Ternary alloy on the ABC-stacked triangular lattice: how to share the energy among clusters

The infinite ABC-stacked triangular lattice consists of the integer points (x, y, z) with x − y ≡ z mod 3, with metric R² = x² + xy + y² + 4z². Each site holds an atom X, Y or Z. An X or Y has the energy −μ, and a pair of them has V, labelled by its symmetry class and species. Z has no energy.

class | R² | example | pairs per site
1 | 3 | (0,0,0) to (1,1,0) | 3
2 | 5 | (0,0,0) to (1,0,1) | 3

Bound the ground-state energy per site, E₀, for (V₁_XX, V₁_YY, V₁_XY, V₂_XX, V₂_YY, V₂_XY, μ_X, μ_Y) = (5, 3, 4, 3, 2, −1, 13, 4), (4, 3, 1, 3, 2, 2, 17, 18) and (6, 3, 2, 2, −1, 3, 12, 8).

With θ and P the fractions of sites and of ordered pairs that hold those species, the energy per site is E = 3V₁_XX P₁_XX + 3V₁_YY P₁_YY + 6V₁_XY P₁_XY + 3V₂_XX P₂_XX + 3V₂_YY P₂_YY + 6V₂_XY P₂_XY − μ_X θ_X − μ_Y θ_Y. If a cluster's energy ε averages to E over its symmetry images, then E₀ ≥ min ε. Equal shares divide each coefficient by the number of such terms in the cluster. Optimized shares, from a linear program, move weight between terms that are congruent under the lattice's symmetries. Consistent marginals also allow differences of congruent products that are not in H, which average to zero too. Every bound is checked exactly on all states. The clusters need not be nested, and a site's letter also stands for its value.

sites | cluster | terms in θ_X, θ_Y, P₁_XX, P₁_YY, P₁_XY, P₂_XX, P₂_YY, P₂_XY | states up to symmetry
4 | a (2,−1,0), b (0,0,0), c (1,1,0), d (1,0,1) | 4, 4, 3, 3, 6, 3, 3, 6 | 30
6 | a (0,0,0), b (1,1,0), c (−1,2,0), d (1,0,1), e (−1,1,1), f (0,2,1) | 6, 6, 6, 6, 12, 6, 6, 12 | 92
7 | a (2,−1,0), b (0,0,0), c (1,1,0), d (1,0,1), e (1,−1,2), f (2,0,2), g (0,1,2) | 7, 7, 6, 6, 12, 6, 6, 12 | 276
8 | a (0,1,−1), b (0,0,0), c (1,1,0), d (−1,2,0), e (1,0,1), f (−1,1,1), g (0,2,1), k (0,1,2) | 8, 8, 6, 6, 12, 12, 12, 24 | 771

The 4-site cluster can be checked by hand. The table below lists its states up to symmetry, with their sums of the terms in θ_X, θ_Y, P₁_XX, P₁_YY, P₁_XY, P₂_XX, P₂_YY, P₂_XY, and their energies.
For (5, 3, 4, 3, 2, −1, 13, 4), equal shares for (θ_X, θ_Y, P₁_XX, P₁_YY, P₁_XY, P₂_XX, P₂_YY, P₂_XY) are (−13/4, −1, 5, 3, 4, 3, 2, −1), which gives ε₁ ≥ −21/4. Adding (5/4)dˣ − (5/12)(aˣ + bˣ + cˣ) + 7dʸ − (7/3)(aʸ + bʸ + cʸ) − (8/3)(aˣdʸ + bˣdʸ + cˣdʸ) + (8/3)(aʸdˣ + bʸdˣ + cʸdˣ) (aˣ is 1 if a holds X, and otherwise 0), which averages to 0, gives ε₁′ ≥ −11/3.
For (4, 3, 1, 3, 2, 2, 17, 18), equal shares are (−17/4, −9/2, 4, 3, 1, 3, 2, 2), which gives ε₂ ≥ −33/4. Adding −(3/4)dʸ + (1/4)(aʸ + bʸ + cʸ) + (aˣdʸ + bˣdʸ + cˣdʸ) − (aʸdˣ + bʸdˣ + cʸdˣ), which averages to 0, gives ε₂′ ≥ −31/4.
For (6, 3, 2, 2, −1, 3, 12, 8), equal shares are (−3, −2, 6, 3, 2, 2, −1, 3), which gives ε₃ ≥ −5. Adding 3dʸ − (aʸ + bʸ + cʸ), which averages to 0, gives ε₃′ ≥ −4.

abcd | sums of its terms | 4ε₁ | 3ε₁′ | 4ε₂ | 4ε₂′ | ε₃ | ε₃′
ZZZZ | 0, 0, 0, 0, 0, 0, 0, 0 | 0 | 0 | 0 | 0 | 0 | 0
ZZZX | 1, 0, 0, 0, 0, 0, 0, 0 | −13 | −6 | −17 | −17 | −3 | −3
ZZZY | 0, 1, 0, 0, 0, 0, 0, 0 | −4 | 18 | −18 | −21 | −2 | 1
ZZXZ | 1, 0, 0, 0, 0, 0, 0, 0 | −13 | −11 | −17 | −17 | −3 | −3
ZZXX | 2, 0, 0, 0, 0, 1, 0, 0 | −14 | −8 | −22 | −22 | −4 | −4
ZZXY | 1, 1, 0, 0, 0, 0, 0, 1 | −21 | −4 | −27 | −26 | −2 | 1
ZZYZ | 0, 1, 0, 0, 0, 0, 0, 0 | −4 | −10 | −18 | −17 | −2 | −3
ZZYX | 1, 1, 0, 0, 0, 0, 0, 1 | −21 | −11 | −27 | −30 | −2 | −3
ZZYY | 0, 2, 0, 0, 0, 0, 1, 0 | 0 | 14 | −28 | −30 | −5 | −3
ZXXZ | 2, 0, 1, 0, 0, 0, 0, 0 | −6 | −7 | −18 | −18 | 0 | 0
ZXXX | 3, 0, 1, 0, 0, 2, 0, 0 | 5 | 5 | −11 | −11 | 1 | 1
ZXXY | 2, 1, 1, 0, 0, 0, 0, 2 | −18 | −11 | −20 | −15 | 4 | 7
ZXYZ | 1, 1, 0, 0, 1, 0, 0, 0 | −1 | −9 | −31 | −30 | −3 | −4
ZXYX | 2, 1, 0, 0, 1, 1, 0, 1 | −6 | −1 | −28 | −31 | −1 | −2
ZXYY | 1, 2, 0, 0, 1, 0, 1, 1 | −1 | 4 | −33 | −31 | −3 | −1
ZYYZ | 0, 2, 0, 1, 0, 0, 0, 0 | 4 | −11 | −24 | −22 | −1 | −3
ZYYX | 1, 2, 0, 1, 0, 0, 0, 2 | −17 | −7 | −25 | −31 | 2 | 0
ZYYY | 0, 3, 0, 1, 0, 0, 2, 0 | 16 | 19 | −26 | −27 | −5 | −4
XXXZ | 3, 0, 3, 0, 0, 0, 0, 0 | 21 | 12 | −3 | −3 | 9 | 9
XXXX | 4, 0, 3, 0, 0, 3, 0, 0 | 44 | 33 | 16 | 16 | 12 | 12
XXXY | 3, 1, 3, 0, 0, 0, 0, 3 | 5 | −3 | 3 | 12 | 16 | 19
XXYZ | 2, 1, 1, 0, 2, 0, 0, 0 | 22 | 7 | −28 | −27 | 2 | 1
XXYX | 3, 1, 1, 0, 2, 2, 0, 1 | 29 | 24 | −13 | −16 | 6 | 5
XXYY | 2, 2, 1, 0, 2, 0, 1, 2 | 18 | 9 | −22 | −16 | 5 | 7
XYYZ | 1, 2, 0, 1, 2, 0, 0, 0 | 23 | 2 | −33 | −31 | 0 | −2
XYYX | 2, 2, 0, 1, 2, 1, 0, 2 | 14 | 15 | −22 | −28 | 5 | 3
XYYY | 1, 3, 0, 1, 2, 0, 2, 1 | 31 | 21 | −27 | −24 | −1 | 0
YYYZ | 0, 3, 0, 3, 0, 0, 0, 0 | 24 | −3 | −18 | −15 | 3 | 0
YYYX | 1, 3, 0, 3, 0, 0, 0, 3 | −1 | 6 | −11 | −20 | 9 | 6
YYYY | 0, 4, 0, 3, 0, 0, 3, 0 | 44 | 33 | −12 | −12 | −2 | −2

For (5, 3, 4, 3, 2, −1, 13, 4), take species Y where y + 4z ≡ 0 mod 8; species X for 3, 5; otherwise species Z (8-site cell). Its moments (θ_X, θ_Y, P₁_XX, P₁_YY, P₁_XY, P₂_XX, P₂_YY, P₂_XY) are (1/4, 1/8, 1/24, 0, 0, 0, 0, 1/12), so E₀ ≤ −29/8. The table gives a lowest state of each cluster under equal shares, and its lower bounds. Gaps, in brackets, are relative to the ordering energy (a uniformly random configuration’s energy minus this one’s), 2/3 + 29/8 = 103/24. An entry “same” repeats the bound to its left.

sites | lowest state | equal | optimized | marginals
4 | ZZXY | −21/4 (38%) | −11/3 (0.97%) | same
6 | ZZXXZZ | −13/3 (17%) | same | same
7 | ZZXYZZX | −37/7 (39%) | −11/3 (0.97%) | same
8 | XZZXZZYX | −41/8 (35%) | −11/3 (0.97%) | −29/8

So E₀ = −29/8. On 4 sites equal shares pick ZZXY, which, averaged over the cluster's symmetries, gives ⟨aʸ⟩ = 0 but ⟨dʸ⟩ = 1, although these are congruent. On 8 sites optimized shares still allow ZZZXZZYX (2/5), ZZZXXZZZ (1/3), ZZYYZXXY (2/15) and XZZYZXXY (2/15), which give ⟨bʸcʸeˣ⟩ = 1/45 but ⟨aˣbʸcʸ⟩ = 0.

For (4, 3, 1, 3, 2, 2, 17, 18), take species X at (0,0,0); species Z at (1,0,1); otherwise species Y, with periods (2,0,−1), (2,−2,1), (0,2,1) (4-site cell). Its moments are (1/4, 1/2, 0, 1/6, 1/6, 0, 1/6, 1/6), so E₀ ≤ −31/4. Gaps, in brackets, are relative to the ordering energy, −17/3 + 31/4 = 25/12. Consistent marginals gain nothing over optimized shares on these clusters.

sites | lowest state | equal | optimized
4 | ZXYY | −33/4 (24%) | −31/4
6 | ZXYYXZ | −26/3 (44%) | same
7 | XYYZXYY | −71/7 (115%) | −31/4
8 | YZXYYXZY | −37/4 (72%) | −31/4

So E₀ = −31/4. On 4 sites equal shares pick ZXYY, which gives ⟨aʸdˣ⟩ = 0 but ⟨aˣdʸ⟩ = 1/3.

For (6, 3, 2, 2, −1, 3, 12, 8), take species X where y ≡ 0 mod 5; species Y for 2, 3; otherwise species Z (5-site cell). Its moments are (1/5, 2/5, 0, 2/15, 1/15, 1/15, 4/15, 0), so E₀ ≤ −4. Gaps, in brackets, are relative to the ordering energy, 4. Consistent marginals gain nothing over optimized shares on these clusters.

sites | lowest state | equal | optimized
4 | ZZYY | −5 (25%) | −4
6 | ZZYXZY | −25/6 (4.2%) | same
7 | ZYYYZYY | −33/7 (18%) | −4
8 | XZZXXZZX | −5 (25%) | −4

So E₀ = −4.

The linear programs for the two largest clusters took 0.1 s on 7 sites and 0.3 s on 8 sites.